Raising a lower bound with batches of operators: 8 electrons in 6 orbitals of the anion [NH-]O with its N–O bond stretched to 2.40 Å

The anion H₂NO⁻ (SMILES [NH-]O), with its N–O bond stretched from 1.51 to 2.40 Å. Bond lengths in Å: N–H3 1.05. We keep 8 electrons in 6 atom-centred combinations of RHF/6-31G orbitals, and freeze the other 10. They are 1 = s(O), 2 = p(O), 3 = sp(N→H3), 4 = s(H3), 5 = p′(O), 6 = p(N).

Let a_p and b_p remove an up and a down electron from orbital p, and E_pq = a_p†a_q + b_p†b_q. Then H = Σ h_pq E_pq + ½ Σ (pq|rs) (E_pq E_rs − δ_qr E_ps) is defined by these rounded integrals, with h_pq = h_qp and (pq|rs) = (qp|rs) = (rs|pq). Any others are set to zero. That can drop small repulsion integrals. With that and the rounding, this H is only a model of the active space. Energies are in millihartree.
h11 = −4344, h22 = −3764, h33 = −2343, h44 = −1893, h55 = −3758, h66 = −2216, h12 = 52, h14 = −11, h15 = 8, h16 = −37, h23 = 4, h24 = 3, h25 = −1, h34 = −441, h35 = 2, h36 = −95, h45 = −2, h46 = −34, h56 = 2
(11|11) = 836, (11|22) = 711, (11|33) = 222, (11|44) = 189, (11|55) = 714, (11|66) = 245, (22|22) = 737, (22|33) = 225, (22|44) = 187, (22|55) = 667, (22|66) = 249, (33|33) = 917, (33|44) = 501, (33|55) = 211, (33|66) = 706, (44|44) = 787, (44|55) = 182, (44|66) = 392, (55|55) = 743, (55|66) = 231, (66|66) = 721
(12|12) = 124, (15|15) = 125, (25|25) = 37, (26|26) = 4, (34|34) = 15, (36|36) = 66, (46|46) = 5
(11|12) = −2, (11|13) = 2, (11|16) = −3, (11|24) = 2, (11|26) = 10, (11|36) = 13, (11|46) = 9, (22|12) = 2, (22|14) = 2, (22|16) = 2, (22|24) = 2, (22|26) = 10, (22|36) = 13, (22|46) = 9, (33|12) = −30, (33|13) = −2, (33|14) = −3, (33|15) = −2, (33|16) = −14, (33|26) = 18, (33|34) = −2, (33|35) = 5, (33|36) = 3, (33|46) = 2, (44|12) = −19, (44|14) = −7, (44|15) = −8, (44|16) = −4, (44|24) = 5, (44|25) = 3, (44|26) = 3, (44|34) = 32, (44|35) = 2, (44|45) = 2, (44|46) = −7, (44|56) = −2, (55|14) = 2, (55|15) = 2, (55|24) = 2, (55|26) = 10, (55|36) = 11, (55|46) = 8, (66|12) = −36, (66|14) = −2, (66|16) = −13, (66|26) = 14, (66|34) = −15, (66|35) = 3, (66|36) = 7, (66|46) = 5
(12|16) = 3, (12|26) = 6, (12|36) = −3, (12|46) = −2, (13|36) = −2, (15|36) = −2, (15|56) = 2, (16|26) = −2, (23|36) = 4, (26|34) = −2, (26|36) = −2, (36|46) = 3

E₀ is the lowest energy of this finite-basis H for 8 electrons with total spin 0. ⟨H⟩ is linear in the moments γ_pq = ⟨E_pq⟩ and Γ(pq|rs) = ⟨E_pq E_rs⟩ − δ_qr γ_ps, the spin-free one- and two-electron reduced density matrices (RDMs). As H is real, we can take the state to be real, with γ_pq = γ_qp and Γ(pq|rs) = Γ(rs|pq) = Γ(qp|sr). Minimizing ⟨H⟩ over all values of the moments that meet a chosen set of necessary conditions is a semidefinite program, and gives a lower bound (the variational 2-RDM method, or bootstrap).

Our operators are the excitations E_pq, the triplet excitations M_pq = √6 b_p†a_q, the singlet pairs S_pq = b_q a_p + b_p a_q, the triplet pairs T_pq = √6 a_q a_p, the hole pairs S† and T†, and c_p = √2 a_p and c†. The square roots only clear fractions. Averaging a state over all directions of its spin leaves γ and Γ unchanged, so we always do so, for trial states too. Then γ and Γ determine the averages of our operators' products.

The N-representability conditions that we impose are:
- Sum rules, two for the number of electrons and one for the total spin: Σ γ_pp = 8, Σ_r Γ(pq|rr) = 7γ_pq and Σ_r Γ(pr|rq) = −2γ_pq.
- Box bounds: 0 ≤ γ_pp ≤ 2, 0 ≤ Γ(pp|qq) ≤ 4, and any other γ is within ±1 and Γ within ±2.
- ⟨A†A⟩ ≥ 0 for each single operator A above.
- The square O†O has ⟨O†O⟩ ≥ 0 for every real combination O of the operators in a chosen basis, so that their moment matrix ⟨A†B⟩ is positive semidefinite. It has a block for each type of operator, and the constant 1 counts as type E. Complete blocks give the P (S, T), Q (S†, T†) and G (E, M) conditions.

This H is small enough to diagonalize, so we do that first. To make a trial state, we take the main kets of the exact lowest state, and optimize and round their amplitudes. This trial state, which we don't normalize, gives an upper bound. In its kets, pq creates the singlet pair a_p†b_q† + a_q†b_p†, and pp creates a_p†b_p†.
ψ = 200|11 22 33 55⟩ + 197|11 22 34 55⟩ + 127|11 22 44 55⟩ − 108|11 26 34 55⟩ − 89|11 26 33 55⟩ − 83|11 26 44 55⟩ + 26|16 22 34 55⟩ + 24|16 22 33 55⟩ + 19|16 22 44 55⟩ − 13|11 22 55 66⟩ + 13|11 34 55 66⟩ + 10|11 33 55 66⟩ + 10|11 44 55 66⟩ − 6|11 24 36 55⟩ + 6|12 34 55 66⟩ + 5|12 33 55 66⟩ + 5|12 44 55 66⟩ + 3|11 22 33 45⟩ − 3|11 22 36 55⟩ − 2|11 22 35 44⟩ + 2|11 24 33 55⟩ − |11 26 33 45⟩
Its energy is U ≈ −15705.122. The orbitals hold 1.98, 1.65, 1.12, 0.88, 2.00 and 0.38 electrons, each rounded separately. By the gap we mean U minus the lower bound, and by a gain or loss a rise or fall of the lower bound. We also solve with complete blocks beforehand, and use that bound and E₀ to judge our progress and decide when to stop.

We start from 61 operators, and add 16 by a quick search that, after each solve, takes the candidate with the highest estimated gain per operator. That gives this basis:
Complete blocks: c, c†
Block E: all but E16, E23, E24, E25, E31, E35, E41, E45, E51, E54, E61, E62 and E64
Block M: M11, M12, M16, M21, M22, M26, M33, M34, M43, M44, M55, M56, M62, M65, M66
Block S: S11, S12, S22, S33, S34, S44, S45, S55, S56, S66
Block S†: S11†, S12†, S22†, S33†, S34†, S44†, S55†, S56†, S66†
Block T: T12, T34, T56
Block T†: T12†, T15†, T34†, T56†
The bound is then −15731.69.

For a large molecule, one solve for each operator is too slow, so here we add batches of up to 5. A candidate is an operator or small group that would give its block a negative eigenvalue at the minimizer, and its square is that of the lowest eigenvector. In each round we shortlist up to 80 candidates, by cheap estimates that use ψ. Choices are made before rounding, and ties or very near ties are broken arbitrarily. Gains, losses and computed bounds follow from the rounded gaps, so a very small gain or loss shows as zero. Moments, matrix entries, weights and other diagnostics are each rounded from unrounded values, so they can disagree in the last digits, or show as zero when small. Numbers are computed in floating point unless they are called proved. Proved bounds are rounded outwards, and the windows between them come from the printed numbers. By the minimizer we mean the optimal moments, taken near their analytic centre if they aren't unique.

If a square averages to −v at the minimizer, forcing it up to zero should raise the bound by about kv²/2, where k is its stiffness. A new operator often gains more than that, since it allows other squares too. One extra solve gives the stiffness of every square: 1/k = gᵀ(∇²Φ)⁻¹g, where g is the gradient of that average with respect to the independent moments, and Φ = −μ Σ log det is the interior-point solver's barrier, summed over the blocks and scalar inequalities, at the central path's point with μ = gap/200.

Candidates can overlap, if they push the minimizer the same way. With C_ij = g_iᵀ(∇²Φ)⁻¹g_j, the overlap of two is C_ij/√(C_ii C_jj), and a batch's joint estimate is the maximum of w·v − wᵀCw/2 over weights w ≥ 0. We fill batches in several ways: by violation per operator, by estimate per operator, by whatever adds most to the joint estimate per operator, and by estimate within each of the two most promising blocks, if that gives a full batch that is new. To offset the factors √6, we divide the violations in blocks M, T and T† by 3 before comparing them. We then solve again for each batch and keep the best. The gains of single candidates and pairs are shown only for comparison, and the pairs are mostly those with the lowest and highest overlaps.

The dual solution is a certificate: it writes ⟨H⟩ as the bound plus nonnegative terms, such as weighted squares. A term's slack is its value in ψ, so the slacks add up to the gap and show where the bound, or ψ, falls short. In a tight certificate, an operator's square can therefore have a large weight only if the operator nearly annihilates ψ. A certificate's split into squares isn't unique, so squares that we quote in different places can come from different splits.

Round 1. The gap is 26.57.
Slack in each block or other part of the certificate, leaving out any that rounds to zero: single operators 0.1, E 18.0, M 3.7, S 0.4, S† 1.2, c 2.1, c† 1.1.
The off-diagonal moments that lower the minimizer's energy most, relative to ψ, are γ36 = 0.04 (0.00 in ψ; coefficient −190 in ⟨H⟩, counting every term with this moment), Γ(16|33) = 0.47 (0.21 in ψ; coefficient −28 in ⟨H⟩), Γ(26|33) = −0.92 (−0.77 in ψ; coefficient 36 in ⟨H⟩) and Γ(36|63) = −0.28 (−0.21 in ψ; coefficient 66 in ⟨H⟩).
The candidates in any of the batches:
add | lowest eigenvector of the enlarged matrix | eigenvalue −v | eigenvector's square in ψ | k | kv²/2 | gain
E24 | 0.7 E24 − 0.3 E43 + 0.3 E44 − 0.3 E33 + … | −0.74 | 0.078 | 8.2 | 2.2 | 6.13
E54 | 0.7 E54 − 0.7 E52 + 0.2 E56 − 0.05 E66 + … | −1.2 | 0.01 | 3.0 | 2.2 | 3.58
M23 | 0.6 M23 + 0.5 M22 − 0.4 M62 − 0.3 M26 + … | −1.0 | 0.23 | 0.84 | 0.42 | 2.01
M24 | 0.7 M24 + 0.5 M55 + 0.3 M43 − 0.3 M22 + … | −2.8 | 0.27 | 1.4 | 5.5 | 4.22
M42 | 0.6 M55 + 0.5 M42 + 0.3 M34 + 0.3 M26 + … | −2.0 | 0.88 | 1.7 | 3.4 | 3.17
M61 | 0.5 M34 + 0.4 M21 − 0.3 M33 − 0.3 M61 + … | −0.22 | 0.055 | 150 | 3.6 | 5.34
M63 | 0.7 M26 + 0.3 M34 − 0.3 M43 + 0.2 M63 + … | −0.18 | 0.17 | 12 | 0.19 | 2.90
S36 | 0.7 S36 + 0.6 S44 − 0.4 S66 − 0.2 S34 + … | −0.58 | 0.12 | 21 | 3.5 | 5.11
S16† | 0.8 S16† + 0.4 S44† − 0.4 S33† − 0.2 S56† + … | −0.073 | 0.010 | 450 | 1.2 | 4.05
S23† | 0.7 S23† − 0.5 S44† − 0.4 S22† + 0.2 S33† + … | −0.84 | 0.18 | 11 | 3.9 | 2.89
S24† | 0.7 S24† + 0.6 S22† + 0.4 S44† + 0.2 S34† + … | −0.77 | 0.087 | 8.9 | 2.6 | 2.41
S36† | 0.6 S22† + 0.6 S36† + 0.5 S44† + 0.3 S34† + … | −0.45 | 0.23 | 17 | 1.7 | 3.82
S46† | 0.8 S22† − 0.5 S46† + 0.3 S44† + 0.3 S34† + … | −0.39 | 0.22 | 12 | 0.91 | 3.58
T36 | 0.9 T34 + 0.4 T36 + 0.03 T56 | −0.15 | 0.089 | 130 | 1.5 | 2.24
Some pairs of them:
one | other | overlap | gain from both
E24 | M23 | 0.09 | 6.34
M23 | M63 | −0.40 | 6.85
M24 | M42 | 0.95 | 4.32
S36† | S46† | 0.58 | 4.23
The batches:
filled by | candidates | sum of estimates | joint estimate | gain
most violated | E54; M24; S23†; S24†; E24 | 16.4 | 7.8 | 8.89
highest estimates | M24; S23†; M61; S36; M42 | 19.9 | 11 | 12.19
best joint estimate | M24; M61; S36; S24†; T36 | 16.7 | 13 | 12.03
block M only | M24; M61; M42; M23; M63 | 13.11 | 10 | 12.72
block S† only | S23†; S24†; S36†; S16†; S46† | 10.31 | 7.8 | 11.53
We keep M23, M24, M42, M61 and M63. To see why M11 and M61 go together, note that M11|16 22 34 55⟩ = −M61|11 22 34 55⟩. These kets have amplitudes 26 and 197 in ψ, so they cancel in M11 + 0.13 M61. Its square averages to 0.0058 in ψ, against 0.068 for M11 alone.

Round 2. The gap is 13.85.
Slack by part: single operators 0.1, E 8.0, M 2.6, S 0.3, S† 0.8, c 1.9, c† 0.2.
Off the diagonal, the energy is lowered most by γ36 = 0.021 (−0.003 in ψ; coefficient −190 in ⟨H⟩), Γ(36|63) = −0.26 (−0.21 in ψ; coefficient 66 in ⟨H⟩), Γ(23|63) = −0.40 (−0.01 in ψ; coefficient 8 in ⟨H⟩) and Γ(22|46) = −0.12 (−0.01 in ψ; coefficient 18 in ⟨H⟩).
The candidates in any of the batches:
add | eigenvector | −v | in ψ | k | kv²/2 | gain
E16 | 0.7 E16 − 0.6 E36 + 0.2 E34 + 0.1 E43 + … | −0.53 | 0.026 | 0.30 | 0.04 | 1.03
E23 | 0.7 E23 + 0.6 E36 + 0.4 E46 − 0.2 E63 + … | −0.38 | 0.032 | 11 | 0.79 | 3.82
E51 | 0.7 E53 + 0.7 E51 − 0.06 E34 + 0.05 E43 + … | −0.44 | 0.006 | 1.2 | 0.12 | 0.41
M13 | 0.7 M13 − 0.5 M55 + 0.5 M66 + 0.2 M62 + … | −1.3 | 0.01 | 0.091 | 0.08 | 0.60
M32 | 0.6 M32 − 0.4 M63 + 0.4 M42 + 0.3 M23 + … | −0.55 | 0.16 | 8.3 | 1.3 | 1.87
M36 | 0.6 M36 − 0.6 M23 + 0.3 M16 − 0.2 M42 + … | −1.0 | 0.09 | 4.2 | 2.1 | 2.63
M46 | 0.7 M46 − 0.5 M55 + 0.4 M23 + 0.2 M42 + … | −0.93 | 0.077 | 0.13 | 0.06 | 4.10
M64 | 0.6 M64 − 0.5 M55 − 0.4 M63 − 0.2 M43 + … | −0.63 | 0.069 | 0.31 | 0.06 | 2.29
S26 | 0.6 S26 + 0.6 S33 − 0.4 S34 + 0.3 S22 + … | −0.65 | 0.033 | 0.36 | 0.08 | 2.08
S13† | 0.7 S13† − 0.5 S44† + 0.4 S33† − 0.2 S34† + … | −0.10 | 0.018 | 36 | 0.18 | 0.28
S26† | 0.7 S26† + 0.6 S33† − 0.3 S44† − 0.3 S66† + … | −0.58 | 0.045 | 0.059 | 0.01 | 2.06
T16 | T34 + 0.1 T16 + 0.04 T12 + … | −0.0027 | 0.0030 | 9100 | 0.03 | 0.09
T26 | 0.7 T34 + 0.7 T26 + 0.07 T12 + 0.04 T56 | −0.49 | 0.006 | 6.3 | 0.76 | 0.78
T36 | T34 + 0.3 T36 + 0.03 T56 + … | −0.054 | 0.041 | 410 | 0.60 | 1.38
T45 | T34 − 0.1 T45 + … | −0.029 | 0.024 | 490 | 0.21 | 0.58
T46 | T34 + 0.1 T46 + … | −0.0055 | 0.0059 | 1600 | 0.02 | 0.11
T26† | 0.7 T26† + 0.7 T34† + … | −0.52 | 0.002 | 6.2 | 0.84 | 0.88
Some pairs of them:
one | other | overlap | gain from both
E51 | T26 | 0.05 | 1.13
S26 | S26† | 0.99 | 2.46
S13† | T16 | −0.24 | 0.46
T26 | T26† | 1.00 | 0.88
The batches:
filled by | candidates | sum of estimates | joint estimate | gain
most violated | S26; S26†; E16; E51; M13 | 0.33 | 0.20 | 3.66
highest estimates | M36; M32; T26†; E23; T26 | 5.79 | 2.8 | 5.52
best joint estimate | M36; T36; T26†; T45; S13† | 3.93 | 4.4 | 5.76
block M only | M36; M32; M13; M64; M46 | 3.60 | 2.6 | 6.93
block T only | T26; T36; T45; T16; T46 | 1.62 | 1.8 | 2.83
We keep M13, M32, M36, M46 and M64. The operator M32 + 0.9 M42 puts an electron into the bonding combination of sp(N→H3) and s(H3), φ3 + 0.9φ4 (where φ_p is orbital p), which already holds 1.97 electrons. So its square averages to only 0.11 in ψ, against 2.1 for M32 alone. The new certificate has M32 in the square of M23 + 0.71 M11 − 0.59 M13 + 0.36 M42 + 0.31 M32 + …, with weight 13.

Round 3. The gap is 6.92.
Terms with most slack, taking at most one from each block: the square of M23 − 0.77 M26 − 0.63 M44 − 0.6 M33 + … with weight 13 has 1.0; the square of E44 + 0.41 E34 − 0.38 E43 − 0.94 + … with weight 155 has 0.8.
Off the diagonal, the energy is lowered most by Γ(36|63) = −0.27 (−0.21 in ψ; coefficient 66 in ⟨H⟩), γ36 = 0.008 (−0.003 in ψ; coefficient −190 in ⟨H⟩) and Γ(36|36) = −0.047 (−0.024 in ψ; coefficient 66 in ⟨H⟩).
The candidates in any of the batches:
add | eigenvector | −v | in ψ | k | kv²/2 | gain
E24 | 0.7 E52 + 0.7 E24 − 0.2 E63 − 0.04 E32 + … | −0.22 | 0.015 | 1.0 | 0.02 | 0.36
E25 | 0.6 E25 + 0.5 E42 + 0.3 E32 − 0.2 E65 + … | −0.17 | 0.031 | 0.11 | <0.01 | 0.29
M25 | 0.6 M25 − 0.5 M42 − 0.4 M32 − 0.3 M65 + … | −0.42 | 0.10 | 0.0065 | <0.01 | 0.08
M31 | 0.6 M46 − 0.3 M26 + 0.3 M33 + 0.08 M31 + … | −0.011 | 0.027 | 2100 | 0.13 | 0.20
M52 | 0.7 M52 − 0.6 M24 + 0.1 M46 + 0.1 M64 + … | −0.65 | 0.035 | 0.036 | 0.01 | 0.07
S16† | 0.8 S16† + 0.4 S33† + 0.3 S34† − 0.3 S22† + … | −0.0053 | 0.0024 | 7600 | 0.11 | 0.20
S26† | 0.7 S55† + 0.6 S26† − 0.3 S66† − 0.1 S33† + … | −0.051 | 0.0042 | 55 | 0.07 | 0.30
S45† | 0.7 S45† + 0.7 S22† + 0.2 S44† − 0.1 S55† + … | −0.51 | 0.006 | 0.26 | 0.03 | 0.59
T13 | T34 + 0.022 T13 | −0.0016 | 0.0031 | 13000 | 0.02 | 0.02
T14 | T34 + 0.025 T14 | −0.0016 | 0.0031 | 14000 | 0.02 | 0.02
T36 | T34 + 0.05 T36 + … | −0.0014 | 0.0023 | 15000 | 0.01 | 0.02
T45 | T34 − 0.09 T45 + … | −0.022 | 0.018 | 1300 | 0.31 | 0.58
T46 | T34 + 0.05 T46 + … | −0.0016 | 0.0025 | 14000 | 0.02 | 0.02
T16† | 0.7 T16† − 0.7 T56† − 0.2 T34† + 0.1 T12† + … | −0.013 | 0.0005 | 630 | 0.05 | 0.16
T26† | 0.7 T26† − 0.5 T12† − 0.4 T34† + 0.3 T56† + … | −0.017 | 0.0024 | 280 | 0.04 | 0.10
T36† | 0.9 T56† + 0.4 T12† − 0.08 T36† + 0.05 T34† + … | −0.014 | 0.010 | 2200 | 0.22 | 0.51
T45† | 0.7 T15† − 0.5 T45† − 0.4 T56† − 0.3 T34† + … | −0.012 | 0.0006 | 240 | 0.02 | 0.06
T46† | T56† + 0.07 T46† + 0.03 T34† + 0.03 T12† | −0.015 | 0.011 | 340 | 0.04 | 0.28
Some pairs of them:
one | other | overlap | gain from both
E24 | S45† | 0.98 | 0.91
E25 | M52 | −0.44 | 0.32
S26† | T26† | 0.09 | 0.34
T13 | T14 | 0.98 | 0.02
The batches:
filled by | candidates | sum of estimates | joint estimate | gain
most violated | S45†; E24; M52; E25; M25 | 0.06 | 0.03 | 1.24
highest estimates | T45; T36†; M31; S16†; S26† | 0.84 | 0.65 | 1.25
best joint estimate | T45; M31; S16†; T45†; T16† | 0.62 | 0.77 | 1.36
block T only | T45; T46; T14; T13; T36 | 0.38 | 0.34 | 0.79
block T† only | T36†; T16†; T26†; T46†; T45† | 0.37 | 0.33 | 0.96
We keep M31, S16†, T45, T16† and T45†.

Round 4. The gap is 5.56.
Slack by part: E 2.2, M 2.3, S 0.2, S† 0.4, T 0.2, T† 0.1, c† 0.2.
The candidates in any of the batches:
add | eigenvector | −v | in ψ | k | kv²/2 | gain
E25 | 0.5 E25 + 0.4 E44 − 0.4 E33 + 0.4 E34 + … | −0.051 | 0.014 | 1.0 | <0.01 | 0.20
E51 | 0.7 E51 + 0.3 E33 − 0.3 E14 − 0.3 E44 + … | −0.068 | 0.0009 | 0.72 | <0.01 | 0.31
E54 | 0.7 E54 − 0.4 E55 + 0.4 E44 + 0.2 E34 + … | −0.077 | 0.0032 | 0.13 | <0.01 | 0.12
M54 | 0.7 M54 + 0.5 M55 − 0.3 M44 − 0.2 M23 + … | −0.22 | 0.007 | 0.053 | <0.01 | 0.05
S13 | 0.7 S44 − 0.7 S34 + 0.1 S33 − 0.04 S13 + … | −0.0014 | 0.0065 | 8300 | 0.01 | 0.02
S14 | 0.8 S44 − 0.6 S34 − 0.2 S66 − 0.05 S14 + … | −0.0017 | 0.0078 | 2600 | <0.01 | 0.03
S23 | 0.8 S66 + 0.4 S33 − 0.3 S44 + 0.05 S23 + … | −0.0020 | 0.0050 | 2500 | 0.01 | 0.04
S24 | 0.8 S66 + 0.5 S33 − 0.4 S34 + 0.04 S24 + … | −0.0012 | 0.0027 | 7700 | 0.01 | 0.02
S36 | 0.8 S66 + 0.4 S33 − 0.2 S44 − 0.2 S36 + … | −0.0040 | 0.0066 | 5300 | 0.04 | 0.08
S26† | 0.7 S55† + 0.6 S26† − 0.3 S66† − 0.2 S33† + … | −0.033 | 0.0035 | 79 | 0.04 | 0.16
S45† | 0.7 S45† − 0.4 S55† + 0.3 S44† − 0.3 S11† + … | −0.17 | 0.003 | 0.24 | <0.01 | 0.12
T13 | T34 − 0.03 T45 + 0.017 T13 + … | −0.0010 | 0.0034 | 41000 | 0.02 | 0.05
T13, T46 | T34 + 0.07 T46 − 0.03 T45 + 0.022 T13 + … | −0.0036 | 0.0049 | 13000 | 0.08 | 0.17
T14 | T34 − 0.03 T45 + 0.019 T14 + … | −0.00093 | 0.0033 | 44000 | 0.02 | 0.05
T24 | T34 − 0.03 T45 + 0.022 T24 + … | −0.0010 | 0.0030 | 9200 | <0.01 | 0.00
T36 | T34 + 0.05 T36 − 0.03 T45 | −0.0013 | 0.0031 | 27000 | 0.02 | 0.05
T46 | T34 + 0.06 T46 − 0.03 T45 + … | −0.0020 | 0.0036 | 21000 | 0.04 | 0.08
Some pairs of them:
one | other | overlap | gain from both
E54 | S24 | −0.47 | 0.15
E54 | S26† | 0.00 | 0.29
T13 | T14 | 0.96 | 0.05
T36 | T46 | 0.92 | 0.09
The batches:
filled by | candidates | sum of estimates | joint estimate | gain
most violated | S45†; E54; M54; E51; E25 | 0.00 | 0.01 | 0.63
highest estimates | S26†; S36; T13, T46; T36 | 0.18 | 0.16 | 0.40
best joint estimate | S26†; T46; S36; T13; S13 | 0.15 | 0.15 | 0.41
block T only | T13, T46; T36; T14; T24 | 0.12 | 0.08 | 0.17
block S only | S36; S13; S24; S23; S14 | 0.07 | 0.05 | 0.32
We keep E25, E51, E54, M54 and S45†.

Round 5. The gap is 4.93.
Off the diagonal, the energy is lowered most by γ36 = 0.011 (−0.003 in ψ; coefficient −190 in ⟨H⟩), Γ(36|63) = −0.25 (−0.21 in ψ; coefficient 66 in ⟨H⟩) and Γ(26|33) = −0.81 (−0.77 in ψ; coefficient 36 in ⟨H⟩).
The candidates in any of the batches:
add | eigenvector | −v | in ψ | k | kv²/2 | gain
E16 | 0.7 E16 + 0.4 E42 + 0.4 E46 + 0.2 E32 + … | −0.027 | 0.0061 | 0.047 | <0.01 | 0.18
E23 | 0.6 E23 − 0.4 E52 − 0.3 E63 + 0.3 E53 + … | −0.011 | 0.011 | 120 | 0.01 | 0.18
E31 | 0.6 E42 + 0.4 E46 + 0.4 E32 + 0.1 E31 + … | −0.0071 | 0.0091 | 300 | 0.01 | 0.36
E35 | 0.6 E33 − 0.5 E55 − 0.3 E15 + 0.04 E35 + … | −0.0014 | 0.0022 | 750 | <0.01 | 0.15
E41 | 0.6 E42 + 0.5 E46 + 0.4 E32 − 0.1 E41 + … | −0.0091 | 0.0087 | 420 | 0.02 | 0.62
E62 | 0.5 E33 − 0.4 E44 + 0.4 E43 + 0.2 E62 + … | −0.013 | 0.010 | 5.4 | <0.01 | 0.83
E64 | 0.5 E14 − 0.5 E13 + 0.4 E64 − 0.3 E63 + … | −0.0059 | 0.0053 | 830 | 0.01 | 0.12
M14 | 0.7 M14 − 0.4 M66 + 0.3 M33 + 0.2 M43 + … | −0.048 | 0.0082 | 0.055 | <0.01 | 0.46
S13 | 0.7 S34 − 0.6 S44 − 0.3 S33 + 0.03 S13 + … | −0.00091 | 0.0015 | 27000 | 0.01 | 0.03
S14, S24, S26, S36 | 0.6 S36 + 0.4 S44 − 0.4 S66 + 0.3 S24 + … | −0.014 | 0.015 | 2300 | 0.23 | 0.30
S15† | 0.7 S15† + 0.5 S34† + 0.3 S44† + 0.3 S33† + … | −0.019 | 0.0010 | 0.0076 | <0.01 | 0.02
S35† | 0.7 S22† − 0.7 S35† − 0.1 S12† − 0.06 S45† + … | −0.015 | 0.0003 | 10 | <0.01 | 0.02
T46 | T34 + 0.06 T46 − 0.03 T45 | −0.0019 | 0.0032 | 21000 | 0.04 | 0.09
T24† | 0.8 T12† + 0.4 T56† + 0.4 T16† − 0.07 T24† + … | −0.0026 | 0.0021 | 15000 | 0.05 | 0.17
Some pairs of them:
one | other | overlap | gain from both
E16 | E62 | 0.93 | 0.98
E23 | E62 | 0.00 | 0.93
E31 | E35 | −0.93 | 0.47
E62 | M14 | 0.79 | 1.11
The batches:
filled by | candidates | sum of estimates | joint estimate | gain
most violated | E16; S15†; M14; S35†; E62 | 0.00 | <0.01 | 1.20
highest estimates | S14, S24, S26, S36; T24† | 0.28 | 0.25 | 0.47
best joint estimate | S14, S24, S26, S36; T46 | 0.27 | 0.27 | 0.36
block S only | S14, S24, S26, S36; S13 | 0.24 | 0.22 | 0.30
block E only | E41; E64; E23; E31; E35 | 0.05 | 0.11 | 1.13
We keep E16, E62, M14, S15† and S35†. The operator E62 + 2.3 E66 takes an electron from the combination of orbitals φ2 + 2.3φ6, which holds only 0.07 electrons. So its square averages to only 0.57 in ψ, against 2.0 for E62 alone.

Round 6. The gap is 3.73.
Slack by part: single operators 0.02, E 1.94, M 1.16, S 0.06, S† 0.34, T 0.21.
Terms with most slack: the square of E13 + 0.9 E14 + 0.7 E42 − 1.32 + … with weight 43 has 0.8; the square of M33 + 0.8 M26 + 0.69 M44 − 0.51 M66 + … with weight 26 has 0.5.
The candidates in any of the batches:
add | eigenvector | −v | in ψ | k | kv²/2 | gain
E23, E64 | 0.5 E63 − 0.5 E23 − 0.4 E64 + 0.3 E26 + … | −0.011 | 0.0043 | 680 | 0.04 | 0.50
E24 | 0.6 E24 + 0.4 E16 + 0.3 E53 − 0.3 E33 + … | −0.0090 | 0.0060 | 0.074 | <0.01 | 0.24
E31 | 0.7 E42 + 0.4 E32 − 0.4 E36 + 0.09 E31 + … | −0.0055 | 0.010 | 17000 | 0.26 | 0.33
E41 | 0.7 E42 + 0.4 E32 − 0.4 E36 − 0.09 E41 + … | −0.0065 | 0.010 | 18000 | 0.38 | 0.43
E45 | 0.6 E33 − 0.3 E22 + 0.3 E16 − 0.03 E45 + … | −0.00075 | 0.0028 | 40000 | 0.01 | 0.08
S36 | 0.8 S66 + 0.5 S33 − 0.3 S34 − 0.1 S36 + … | −0.0020 | 0.0039 | 14000 | 0.03 | 0.05
T13 | T34 + 0.012 T13 + … | −0.00051 | 0.0022 | 76000 | 0.01 | 0.05
T24 | T34 + 0.023 T24 + … | −0.0011 | 0.0023 | 27000 | 0.02 | 0.05
T26 | 0.9 T34 + 0.5 T26 + 0.06 T12 + … | −0.0080 | 0.0027 | 530 | 0.02 | 0.04
T36 | T34 + 0.06 T36 + … | −0.0020 | 0.0029 | 20000 | 0.04 | 0.09
T46 | T34 + 0.06 T46 + … | −0.0021 | 0.0030 | 19000 | 0.04 | 0.10
Some pairs of them:
one | other | overlap | gain from both
E31 | E41 | 0.92 | 0.46
E41 | T46 | −0.14 | 0.55
E45 | T26 | 0.04 | 0.12
T36 | T46 | 0.96 | 0.10
The batches:
filled by | candidates | sum of estimates | joint estimate | gain
most violated | E24; E41; E23, E64; E31 | 0.68 | 0.37 | 0.93
highest estimates | E41; E31; T46; T36; S36 | 0.75 | 0.47 | 0.61
best joint estimate | E41; T46; S36; T13; E45 | 0.47 | 0.51 | 0.69
block E only | E41; E31; E23, E64; E45 | 0.69 | 0.38 | 0.79
block T only | T46; T36; T24; T26; T13 | 0.13 | 0.06 | 0.28
We keep E23, E24, E31, E41 and E64. The operator E41 + 1.1 E31 puts an electron into the bonding combination of s(H3) and sp(N→H3), φ4 + 1.1φ3, which already holds 1.97 electrons. So its square averages to only 0.056 in ψ, against 1.1 for E41 alone.

Round 7. The gap is 2.803.
Off the diagonal, the energy is lowered most by γ36 = 0.006 (−0.003 in ψ; coefficient −190 in ⟨H⟩), Γ(36|63) = −0.232 (−0.211 in ψ; coefficient 66 in ⟨H⟩) and Γ(36|36) = −0.037 (−0.024 in ψ; coefficient 66 in ⟨H⟩).
The candidates in any of the batches:
add | eigenvector | −v | in ψ | k | kv²/2 | gain
S26 | 0.6 S44 − 0.5 S34 + 0.5 S26 + 0.3 S22 + … | −0.0075 | 0.0037 | 1500 | 0.042 | 0.090
S13† | 0.5 S34† + 0.5 S22† + 0.4 S15† − 0.2 S13† + … | −0.00030 | 0.00076 | 29000 | 0.001 | 0.013
S25† | 0.7 S25† + 0.4 S34† + 0.4 S33† + 0.3 S45† + … | −0.0014 | 0.00047 | 390 | <0.001 | 0.019
S26† | 0.5 S26† − 0.5 S33† − 0.4 S22† − 0.3 S66† + … | −0.0029 | 0.0033 | 8100 | 0.034 | 0.108
T23 | T34 + 0.03 T23 + … | −0.0019 | 0.0029 | 24000 | 0.043 | 0.100
T23, T26 | 0.9 T34 + 0.4 T26 + 0.05 T12 + 0.03 T23 + … | −0.0053 | 0.0028 | 9500 | 0.13 | 0.299
T24 | T34 + 0.03 T24 + … | −0.0017 | 0.0027 | 27000 | 0.039 | 0.093
T26 | 0.9 T34 + 0.4 T26 + 0.05 T12 + … | −0.0035 | 0.0020 | 9300 | 0.057 | 0.182
T36 | T34 + 0.05 T36 + … | −0.0016 | 0.0026 | 27000 | 0.035 | 0.085
T46 | T34 + 0.06 T46 + … | −0.0018 | 0.0026 | 25000 | 0.041 | 0.091
T14† | 0.7 T12† + 0.4 T15† + 0.4 T16† + 0.1 T14† + … | −0.00063 | 0.00069 | 31000 | 0.006 | 0.031
T24† | 0.8 T12† + 0.4 T15† + 0.3 T16† − 0.04 T24† + … | −0.00060 | 0.00069 | 34000 | 0.006 | 0.041
T25† | 0.8 T25† + 0.5 T56† + 0.4 T15† − 0.09 T34† + … | −0.0018 | 0.00008 | 6800 | 0.011 | 0.068
T26† | 0.8 T26† + 0.5 T34† − 0.3 T16† − 0.1 T12† + … | −0.0067 | 0.00073 | 4700 | 0.11 | 0.308
T46† | 0.6 T12† + 0.4 T15† + 0.4 T16† + 0.018 T46† + … | −0.00064 | 0.00079 | 23000 | 0.005 | 0.027
Some pairs of them:
one | other | overlap | gain from both
S13† | T46† | −0.03 | 0.041
S25† | T25† | −0.45 | 0.088
T23 | T24 | 0.99 | 0.100
T36 | T46 | 0.98 | 0.091
The batches:
filled by | candidates | sum of estimates | joint estimate | gain
most violated | S26; S26†; T26†; S25†; T26 | 0.243 | 0.21 | 0.534
highest estimates | T26†; T23, T26; S26; T24 | 0.321 | 0.25 | 0.506
best joint estimate | T26†; S26; T23; S26†; S13† | 0.230 | 0.25 | 0.589
block T only | T23, T26; T24; T46; T36 | 0.245 | 0.14 | 0.302
block T† only | T26†; T25†; T14†; T24†; T46† | 0.138 | 0.11 | 0.530
We keep S26, S13†, S26†, T23 and T26†.

With 35 operators added, the bound is −15707.336 and the gap is 2.214. We stop here, because little is left to gain in this way.

To judge what completing one block would gain, we can add up kv²/2 over the negative eigenvectors that it would have at the last minimizer:
block | lowest eigenvalue | Σ kv²/2 | gain
E | −0.00067 | 0.008 | 0.092
M | −0.0029 | 0.006 | 0.055
S | −0.0030 | 0.021 | 0.047
S† | −0.0023 | 0.006 | 0.089
T | −0.0011 | 0.030 | 0.079
T† | −0.0031 | 0.011 | 0.215
Completing every block, which gives all of P, Q and G, would leave a gap of 1.856. Adding the T1 and T2 conditions as well, ⟨O†O + OO†⟩ ≥ 0 for every cubic O, would leave 0.263.

The sum-of-squares certificate for the conditions that we chose, rounded to rational numbers and verified in exact arithmetic, proves E₀ ≥ −15707.336. These are some of its main squares:
weight | operator | slack
254 | E33 − 0.53 E34 + 0.41 E43 − 1.7 + … | 0.30
222 | E44 + 0.45 E34 − 0.36 E43 − 0.67 + … | 0.51
85 | S34† + 0.72 S33† + 0.53 S44† + 0.08 S66† + … | 0.07
36 | M33 + 0.5 M43 + 0.43 M44 − 0.28 M66 + … | 0.20
30 | M26 + 0.49 M44 + 0.43 M34 − 0.23 M43 + … | 0.08
21 | S34 − 0.8 S44 − 0.48 S33 − 0.16 S26 + … | 0.03
The operator E33 − 1.1 E34 takes an electron from the antibonding combination of sp(N→H3) and s(H3), φ3 − 1.1φ4, which holds only 0.02 electrons. So its square averages to only 0.069 in ψ, against 1.7 for E33 alone.

With the trial state, we have proved −15707.336 ≤ E₀ ≤ −15705.122, a window of 2.214. Our earlier diagonalization gave E₀ ≈ −15705.384, so the lower bound is off by 1.952 and the upper by 0.262.